Moment hierarchy for the spin-1/2 XY model in a field on the staggered dimer square lattice, J = (0.2, 1, 0.6), h = 0.8

Spins 1/2 with Pauli matrices X, Y, Z sit on the infinite staggered dimer square lattice. Its 2D cell has two sites (A1, A2), and A2(−1,1) is A2 shifted by (−1,1) cells. Each cell's four bonds form three symmetry classes:
class 1, J₁ = 0.2: A1–A2 (making dimers)
class 2, J₂ = 1: A1–A2(−1,1) (making dimers)
class 3, J₃ = 0.6: A1–A2(−1,0), A1–A2(0,1) (making chains)
H = Σ J (XᵢXⱼ + YᵢYⱼ) − h Σ Zᵢ counts each bond once, with h = 0.8. Bound the ground-state energy per site, e.

Bounds and proved ranges are rounded outwards (lower ends down, upper ends up). Gaps and percentages come from the printed numbers.

Let t₁, t₂, t₃ be the means of ⟨XX + YY⟩ over each class and m that of ⟨Z⟩ over the sites. Then e = 0.1 t₁ + 0.5 t₂ + 0.6 t₃ − 0.8 m. Averaged over spin rotations about z, a bond has ⟨XX⟩ = ⟨YY⟩ = t/2. Squares give a first bound. Products are symmetrized, so that anticommuting strings cancel, and a string outside H is bounded by ±1.
Call A1 site 0 and A2, A2(−1,1), A2(−1,0), A2(0,1) sites 1 to 4, with T₁ = X₀X₁+Y₀Y₁, T₂ = X₀X₂+Y₀Y₂, T₃ = X₀X₃+X₀X₄+Y₀Y₃+Y₀Y₄ and T₄ = Z₀. For V = −2.62 − 0.12 T₁ − 0.62 T₂ − 0.37 T₃ + T₄,
  0 ≤ V² = 6.8644 + 0.6288 T₁ + 3.2488 T₂ + 1.9388 T₃ − 5.24 T₄ + 0.0144 T₁² + 0.1488 T₁T₂ + 0.0888 T₁T₃ − 0.24 T₁T₄ + 0.3844 T₂² + 0.4588 T₂T₃ − 1.24 T₂T₄ + 0.1369 T₃² − 0.74 T₃T₄ + T₄².
On average T₁ = t₁, T₂ = t₂, T₃ = 2t₃, T₄ = m, T₁² ≤ 4, T₁T₂ ≤ 2, T₁T₃ ≤ 4, T₁T₄ = 0, T₂² ≤ 4, T₂T₃ ≤ 4, T₂T₄ = 0, T₃² ≤ 12, T₃T₄ = 0 and T₄² = 1, so 0.6288 t₁ + 3.2488 t₂ + 3.8776 t₃ − 5.24 m ≥ −13.5904.
Multiplying by 0.1527 gives e ≥ −2.07526 + R, with the remainder R = 0.00399 t₁ + 0.00391 t₂ + 0.0079 t₃ + 0.00015 m (rounded away from zero). Since t₁ ≥ −2, t₂ ≥ −2, t₃ ≥ −2 and m ≥ −1, R ≥ −0.03175. So e ≥ −2.1071.

Any state bounds e from above. These repeat a unit along the given cell vectors, perhaps with commuting or disjoint gates on top, so that interval arithmetic can evaluate them on the infinite lattice.
optimized unit | repeated by | e ≤
two unentangled spins | (1,0) (0,1) | −1.3333
two spins with 4 commuting gates exp(−iθSᶻSᶻ), one a bond, in local axes | (1,0) (0,1) | −1.4368
one 16-site cluster | (2,−2) (1,3) | −1.4339
one 16-site cluster joined by four 4-site gates | (2,2) (2,−2) | −1.4520

The matrix ⟨P†Q⟩ over any list of operators is positive semidefinite in every state. A ground state averaged over symmetries keeps its energy, so entries can be equated under translations and 4 point operations, and many vanish or coincide by spin symmetries and time reversal. Optimizing over the remaining entries, or moments, is a semidefinite program, whose dual certificate is verified in interval arithmetic. The list is centred on A1, with 1 included, and reach is the sum of an operator's sites' distances from the centre, in bonds. For example, with A1, A2, A2(−1,1), A2(−1,0) as sites 0 to 3, the matrix's real part includes
P \ Q | X₀ | X₁ | X₂ | iZ₀Y₂ | iZ₀Y₃
X₀ | 1 | (1/2)t₁ | (1/2)t₂ | (1/2)t₂ | (1/2)t₃
X₁ | (1/2)t₁ | 1 | ⟨X₁X₂⟩ | 0 | 0
X₂ | (1/2)t₂ | ⟨X₁X₂⟩ | 1 | −⟨Z₀Z₂⟩ | 0
iZ₀Y₂ | (1/2)t₂ | 0 | −⟨Z₀Z₂⟩ | 1 | ⟨Y₂Y₃⟩
iZ₀Y₃ | (1/2)t₃ | 0 | 0 | ⟨Y₂Y₃⟩ | 1

rung | operators added (how many) | moments | e ≥ | relative gap to −1.4520 | uncertified t₁, t₂, t₃, m | seconds
1 | X, Y, Z to reach 1 (15); H's own bond strings to reach 1 (8) | 20 | −1.7570 | 21% | −1.15, −1.37, −1.27, 0.25 | <0.1
2 | X, Y, Z to reach 3 (75); H's own bond strings to reach 3 (32) | 180 | −1.7570 | 21% | −1.15, −1.37, −1.27, 0.25 | 0.1
3 | other Pauli strings on bonds to reach 1 (28) | 284 | −1.5291 | 5.3% | −0.86, −1.25, −1.03, 0.25 | 0.2
4 | products of spins two steps apart to reach 2 (126) | 820 | −1.5037 | 3.6% | −0.87, −1.23, −1.01, 0.24 | 0.9
5 | three-spin products to reach 2 (162) | 1285 | −1.4981 | 3.2% | −0.87, −1.22, −1.01, 0.25 | 3
6 | X, Y, Z to reach 5 (183); H's own bond strings to reach 5 (72); other Pauli strings on bonds to reach 3 (112); three-spin products to reach 3 (486) | 5850 | −1.4809 | 2.0% | −0.85, −1.20, −0.99, 0.25 | 93
Three-spin products live on connected triples.

Starting from rung 5's −1.4981, each group of operators is either dropped or extended by one shell, and the extensions' gains were used to choose rung 6:
operators | e ≥ if dropped | next reach (how many) | moments | e ≥ if extended
X, Y, Z | −1.5099 | 4 (123) | 2123 | −1.4912
H's own bond strings | −1.4994 | 5 (72) | 1986 | −1.4975
other Pauli strings on bonds | −1.5006 | 3 (112) | 1873 | −1.4940
products of spins two steps apart | −1.5146 | not run | – | –
three-spin products | −1.5037 | 3 (486) | 2776 | −1.4919
Dropping products of spins two steps apart costs most, 0.0165 or 36% of that rung's gap. Of the extensions that were run, that of X, Y, Z gains most, 0.0069 or 15% of that rung's gap. Adding other Pauli strings on bonds gained 0.2279 at first, but only 0.0025 of that is lost by dropping them now.

Rung 6 raises the −2.1071 worked out above to −1.4809, with a separate certificate that isn't printed. So −1.4809 ≤ e ≤ −1.4520, which is 0.1187 to 0.1476 below the unentangled state's −1.3333. Diagonalizing 16 sites with periods (2,2) (2,−2) gives an uncertified −1.4897, which the lower bound rules out for the infinite lattice. Minimizing and maximizing a mean under rung 5 and e ≤ −1.4520 bounds it too.
symmetry-averaged mean | rung 6, uncertified | best trial state | proved range
t₁ | −0.850 | −0.808 | −1.132 to −0.516
t₂ | −1.198 | −1.167 | −1.501 to −0.925
t₃ | −0.990 | −0.959 | not run
m | 0.254 | 0.265 | 0.073 to 0.428
XX on A1–A1(1,0) (2 steps) | 0.431 | not run | 0.338 to 0.509
XX on A1–A1(1,1) (2 steps) | 0.408 | not run | 0.216 to 0.527
XX on A1–A2(1,0) (3 steps) | −0.394 | not run | −0.542 to −0.058
XX on A1–A2(−2,0) (3 steps) | −0.402 | not run | not run
XX on A1–A1(2,0) (4 steps) | 0.395 | not run | not run

At other values of h, rung 5 and a state with commuting gates, its repeating unit and angles chosen afresh for each row, give these bounds, beside the rung's uncertified means:
h | e ≥ | e ≤ | relative gap | t₁ | t₂ | t₃ | m | XX on A1–A1(1,0)
0.2 | −1.4085 | −1.3391 | 5.2% | −0.89 | −1.35 | −1.06 | 0.06 | 0.45
0.4 | −1.4258 | −1.3583 | 5.0% | −0.89 | −1.32 | −1.05 | 0.12 | 0.45
0.6 | −1.4555 | −1.3907 | 4.7% | −0.88 | −1.28 | −1.03 | 0.18 | 0.45
1 | −1.5544 | −1.4972 | 3.8% | −0.84 | −1.14 | −0.97 | 0.32 | 0.43
1.2 | −1.6250 | −1.5728 | 3.3% | −0.80 | −1.05 | −0.92 | 0.39 | 0.41
1.6 | −1.8128 | −1.7729 | 2.3% | −0.68 | −0.82 | −0.75 | 0.55 | 0.35